A Delsarte–Yudin test of an eigenspace embedding of the affine polar graph VO⁻(6, 2) as a ground state of 1/r on S²⁶

N = 64 classical particles lie on the unit sphere in ℝ²⁷, and r is the chord between two. The energy E sums 1/r over all 2016 pairs, and E₀ is its minimum. The candidate is the vertices of the affine polar graph VO⁻(6, 2), which is distance-regular with intersection array {27, 16; 1, 12}, projected on the eigenspace −5 of its adjacency matrix and normalized.

Bounds are rounded outwards (lower ones down, upper ones up). Unlike other decimals, differences from a bound (also as percentages) use its printed value.

A vertex has 27, 36 others at graph distances 1, 2. The eigenvalue equation for the inner products t_i at distance i reads 27t₁ = −5, 1 + 10t₁ + 16t₂ = −5t₁, so they are −5/27, 1/9. Their squares sum to 64/27 over all vertices, which confirms the dimension 64/(64/27) = 27.

With t = x·y = 1 − r²/2, a pair has f(t) = 1/(2 − 2t)^(1/2). The zonal polynomials of S²⁶ are P₁ = t, P₂ = (27t² − 1)/26, P₃ = (29t³ − 3t)/26, P₄ = (899t⁴ − 174t² + 3)/728, … Decimals are calculated from unrounded values, and then rounded.
t | partners n | f | P₂ | P₃ | P₄
−5/27 | 27 | 0.6495191 | −1/351 | 3655/255879 | −0.0026234
1/9 | 36 | 0.75 | −1/39 | −107/9477 | 811/597051
So E/N = ½ Σ n f = 22.26851. The candidate's structure factors S_k = 1 + Σ n P_k are S₁ = 0, S₂ = 0, S₃ = 9280/9477, S₄ = 0.97807, so it's a 2-design. Any configuration's S_k are sums of squares, and for h = Σ c_k P_k,
2E/N = 64c₀ − h(1) + Σ n (f − h) + Σ_(k≥1) c_k S_k.
A bound needs h ≤ f and c₁, c₂, … ≥ 0.

Interpolating f at its own −5/27, −5/27, 1/9, 1/9 gives Newton coefficients 0.6495191, 0.2740159, 0.2197373, 0.2009814, and h = 0.7171008 + 0.3748127 P₁ + 0.2617753 P₂ + 0.1801902 P₃. It proves E₀/N ≥ 22.1802, and misses the candidate by (c₃S₃)/2 ≈ 0.088.

In an ideal 3-design, the 63 partners would have Σt = −1, Σt² = 37/27, Σt³ = −1. Gauss quadrature puts them at the roots of 486t² + 351t − 5, that is at −0.7362, 0.014, with weights 2.51, 60.49. Let h touch f nearby. The divided differences of f at −2/3, −2/3, 0, 0 are
order 0: 0.5477226, 0.5477226, 0.7071068, 0.7071068
order 1: 0.1643168, 0.2390763, 0.3535534
order 2: 0.1121394, 0.1717156
order 3: 0.08936435
Newton's products expand as
t + 2/3 = 2/3 + P₁
(t + 2/3)² = 13/27 + (4/3) P₁ + (26/27) P₂
(t + 2/3)²t = 4/81 + (143/261) P₁ + (104/81) P₂ + (26/29) P₃
So h = 0.7156731 + 0.362798 P₁ + 0.2227254 P₂ + 0.08011976 P₃. The slack f − h = (t + 2/3)²t² f⁽⁴⁾(ξ)/24 is nonnegative, like every derivative of f. Hence E₀/N ≥ (64c₀ − h(1))/2 ≈ (64 × 0.7156731 − 1.381316)/2, and
22.2108 ≤ E₀/N ≤ 22.2686.

These bounds differ by 0.0578, which is 17% of the 0.342 saved over random positions. Of the slack, 12.2% comes from t = −5/27, 19.7% from t = 1/9 and 68.1% from S₃. The candidate is not a ground state: numerical descent reaches a verified E/N ≤ 22.2199, which is below the candidate's E/N by 0.0486, or 84% of the gap. So 22.2108 ≤ E₀/N ≤ 22.2199.

Lower degrees give 22.09 (degree 1, contacts at −0.016) and 22.197 (degree 2, contacts at −1, 0.006).